Four neutrons in the 0k17/2 shell with pairing and a quadrupole force: bounds on the lowest I = 2 level

Four neutrons occupy one j = 17/2 orbit, a finite basis of 18 states. In MeV,
H = −5 n₀ − 0.89 n₂ − 0.65 n₄ − 0.32 n₆ + 0.04 n₈ + 0.35 n₁₀ + 0.5 n₁₂ + 0.37 n₁₄ − 0.21 n₁₆,
where n_J counts the pairs of angular momentum J = 0, 2, …, 16. The pair energies are those of a quadrupole–quadrupole attraction, rounded, with a further 4 MeV of attraction for J = 0. Bound E, the lowest of the five levels with total spin I = 2.

Bounds are rounded outwards (lower ones down, upper ones up), and the certificate's collected terms down. Gaps and percentages come from the printed numbers.

⟨H⟩ depends only on the mean n_J ≥ 0, so minimizing it under any conditions that every state obeys bounds E from below. There are 4·3/2 = 6 pairs, so E ≥ 6·(−5) = −30. Written as a sum over pairs, I² fixes X = 6 n₂ + 20 n₄ + 42 n₆ + 72 n₈ + 110 n₁₀ + 156 n₁₂ + 210 n₁₄ + 272 n₁₆ at I(I + 1) + 4·2·j(j + 1) = 6 + 646 = 652. These sum rules give −18.52, at n₀ = 245/68 and n₁₆ = 163/68.

The square of the rank-k multipole operator (k = 2, …, 17) can't be negative. Recoupled into pairs, it is G_k = 4 + 2 Σ R_k(J) n_J ≥ 0, with R_k(J) = −18{17/2 17/2 J; 17/2 17/2 k} (a 6j symbol). With v particles unpaired (the seniority), the quasi-spin Casimir gives n₀ = (4 − v)(16 − v)/36. The levels divide into 1 with v = 2 and 4 with v = 4, so n₀ ≤ 7/9.

Of these 17 inequalities the minimum violates nine. Each step imposes the violated one that raises the bound most. Only the closest runners-up are named, and bounds come from the unrounded minima.
1. Imposing n₀ ≤ 7/9 gives E ≥ −6.95, at n₀ = 7/9, n₂ = 26/9 and n₁₆ = 7/3. In its place, G₁₇ (which was −3.2) would give −10.14, G₃ (which was −4.2) would give −11.94 and G₇ (which was −4.3) would give −12.31.
2. G₃ = 4 − (9044 n₀ + 7091 n₂ + 3241 n₄ − 994 n₆ − 3766 n₈ − 3595 n₁₀ − 329 n₁₂ + 3640 n₁₄ + 1904 n₁₆)/4522 is −3.07 there. Imposing G₃ ≥ 0 gives E ≥ −6.12, at n₀ = 7/9, n₄ ≈ 2.39, n₆ ≈ 0.720 and n₁₆ ≈ 2.11. In its place, G₁₇ (which was −1.7) would give −6.47 and G₅ (which was −2.6) would give −6.58.
Now all 17 hold. For a certificate, subtract the conditions with rounded multipliers, collect terms, and give all 6 pairs the lowest coefficient:
H ≥ H − 3.91 (7/9 − n₀) − 0.32 G₃ − 0.00137 (X − 652)
≥ −3.428 − 0.450 n₀ − 0.397 n₂ − 0.449 n₄ − 0.448 n₆ − 0.326 n₈ − 0.056 n₁₀ + 0.262 n₁₂ + 0.339 n₁₄ − 0.448 n₁₆
≥ −3.428 − 6·0.450 ≥ −6.13. The unrounded certificate, which isn't printed, proves the stronger −6.12.
Leaving out one group at a time, the linear program falls to −9.50 without seniority and to −6.95 without the odd-rank G_k, and can spare the even-rank G_k.

Trial states in this sector bound E from above. The one of seniority 2, with n_J ≈ 0.78, 1.01, 0.47, 0.54, 0.52, 0.43, 0.39, 0.58, 1.27, gives E ≤ −4.95. One of greatest G₂, with n_J ≈ 0.50, 0.73, 1.12, 1.30, 0.33, 0.03, 0.0008, 0.003, 2.00, gives E ≤ −4.67. The best I = 2 vector in 123 determinants (10 ms), with n_J ≈ 0.72, 0.84, 0.79, 0.88, 0.46, 0.21, 0.14, 0.24, 1.71, gives E ≤ −5.26. The best vector's excess of 0.87 MeV over −6.13 comes from the certificate's terms (multiplier times value in the unrounded state), led by 3.91·0.0542 for (7/9 − n₀) (24%), 0.789·0.242 for n₁₄ (22%), 0.32·0.509 for G₃ (19%), 0.712·0.140 for n₁₂ (11%) and 0.394·0.212 for n₁₀ (10%). The other 14% is rounding and smaller terms.

For O of the form a†a†a† (T1) or a†a†a (T2), the three-body terms of O†O + OO† ≥ 0 cancel, which leaves 46 matrix conditions on the n_J, of size ≤ 9. Step 2 violates twelve, above all T2 at rank 19/2. That one implies −5 n₀ + 125 n₂ − 31 n₄ + 36 n₆ + 68 n₈ + 69 n₁₀ − 12 n₁₂ + 48 n₁₄ + 7 n₁₆ ≥ 0, where step 2 has −37, and this cut alone gives −6.11. With all 46, a minimum (uncertified) has n_J ≈ 0.78, 0.38, 1.36, 1.35, 0.06, 0.00, 0.00, 0.00, 2.06.
conditions | E ≥ | gap | time
sum rules | −18.52 | 243% | <1 ms
linear program | −6.12 | 16% | 1 ms
+ T1 | −6.12 | 16% | 20 ms
+ T2 | −5.98 | 13% | 50 ms
Gaps to the upper bound are shares of the 5.45 MeV of binding below 0.19, the mean energy of all states. So −5.98 ≤ E ≤ −5.26 MeV, with the lower bound from the T2 row, whose own certificate isn't printed.

Adding ⟨H⟩ ≤ −5.26 and extremizing each n_J encloses its mean in the true lowest state.
J | linear program | + T1, T2
0 | 0.55 to 0.78 | 0.59 to 0.78
2 | 0.00 to 1.74 | 0.00 to 1.22
4 | 0.00 to 3.07 | 0.00 to 2.25
6 | 0.00 to 3.37 | 0.00 to 2.55
8 | 0.00 to 2.13 | 0.00 to 1.90
10 | 0.00 to 1.41 | 0.00 to 1.09
12 | 0.00 to 1.20 | 0.00 to 1.00
14 | 0.00 to 1.09 | 0.00 to 0.93
16 | 1.25 to 2.12 | 1.34 to 2.07
An average state has n₀ = 2/51, so the lowest one has at least 15.0 times as many J = 0 pairs.